Laser alignment of 5-methylthiazole at 5 GW/cm²

Treat 5-methylthiazole (SMILES Cc1cncs1) as a rigid rotor with polarizabilities 12.93, 11.67 and 7.16 Å³ along its principal axes of inertia a, b and c (B3LYP/def2-SVPD), in a linearly polarized, nonresonant laser. With no angular momentum about the polarization, a state is a function of the polarization's direction n = (x, y, z) in that frame. In GHz, with L = −i n×∇ on the unit sphere, rounded rotational constants, a coupling of 0.3163 per Å³·GW/cm² and an isotropic shift dropped,

H = 5.33 L_x² + 3.15 L_y² + 2.01 L_z² − 9.13x² − 7.13y².

Ignoring nuclear spin, bound the ground level E, the distance δ to the lowest level that is odd under n → −n, and the alignment ⟨x²⟩. All claims are about this model, not about experiment.

Bounds, including derived ones, are rounded outwards (lower ones down, upper ones up). Percentages come from the printed numbers.

Write X = x², Y = y² and Z = z², so that X + Y + Z = 1. Since ‖(iL_x − w·yz)ψ‖² ≥ 0, L_x² ≥ w(Z − Y) − w²YZ for any real w, and cyclically for the other axes. The choices w = (−0.414, 0.86, −0.447) give

5.33 L_x² ≥ −2.20662(Z − Y) − 0.91354068YZ,
3.15 L_y² ≥ 2.709(X − Z) − 2.32974ZX,
2.01 L_z² ≥ −0.89847(Y − X) − 0.40161609XY,

so H ≥ U ≈ −5.5225X − 5.8219Y − 4.9156Z − 0.9135YZ − 2.3297ZX − 0.4016XY. A quadratic on a triangle is lowest at a corner, or at a stationary point of an edge or of the inside. The corners give −5.5225, −5.8219 and −4.9156, and the stationary points −5.8219 at (0, 0.996, 0.004), −5.8410 at (0.63, 0, 0.37), −5.8284 at (0.127, 0.873, 0) and −5.8454 at (0.443, 0.306, 0.25). Hence E ≥ −5.846, where the potential alone gives −9.13.

The table shows what each square is worth, with the other w's optimized again. If the w's add to zero, U is the local energy of the exponential of a quadratic form, as in Barta's method. Slack is the distance to the best upper bound below, −5.68950002, relative to the zero-point energy 3.44.

choice | bound | slack
all three free | −5.846 | 4.5%
sum zero: (−0.414, 0.86, −0.446) | −5.846 | 4.5%
without 5.33 L_x² | −6.376 | 20%
without 3.15 L_y² | −6.547 | 25%
without 2.01 L_z² | −6.107 | 12%

Here the third free parameter gains almost nothing over Barta's form.

From above, a constant has energy −16.26/3, so E ≤ −5.420, too high by 7.8% of the zero-point energy. To converge, keep the spherical harmonics of one parity up to degree J (Ritz's upper bound), and among the rest replace the potential by −9.13. That lowers H and leaves only degree J + 2 coupled, while higher degrees lie above 2.01(J + 4)(J + 5) − 9.13.

J (even, odd) | E | odd level | δ | time
0, 1 | [−5.76, −5.42] | [−1.86, −1.74] | [3.56, 4.02] | 10 ms
2, 3 | [−5.68956, −5.68869] | [−1.84608, −1.84593] | [3.8426, 3.8437] | 10 ms
4, 5 | [−5.68950043, −5.68950002] | [−1.846064890, −1.846064851] | [3.84343, 3.84344] | 10 ms

This passes the three squares at J = 0. Without the laser δ would be 5.16, so it is now 0.74 of that. E is concave in the coefficient 9.13 of −x², with slope −⟨x²⟩. It is at least −5.65404 at 9.04 and −5.72508 at 9.22, and at most −5.6895 midway. So (−5.65404 + 5.6895)/0.09 ≤ ⟨x²⟩ ≤ (−5.6895 + 5.72508)/0.09, and the a axis of 5-methylthiazole has 0.3940 ≤ ⟨x²⟩ ≤ 0.3954. The last Ritz state has means (0.395, 0.329, 0.276) for (X, Y, Z), uncertified.

Gaps and ratios use the printed bounds unless stated. Intermediate decimals and uncertified values are each rounded from full precision.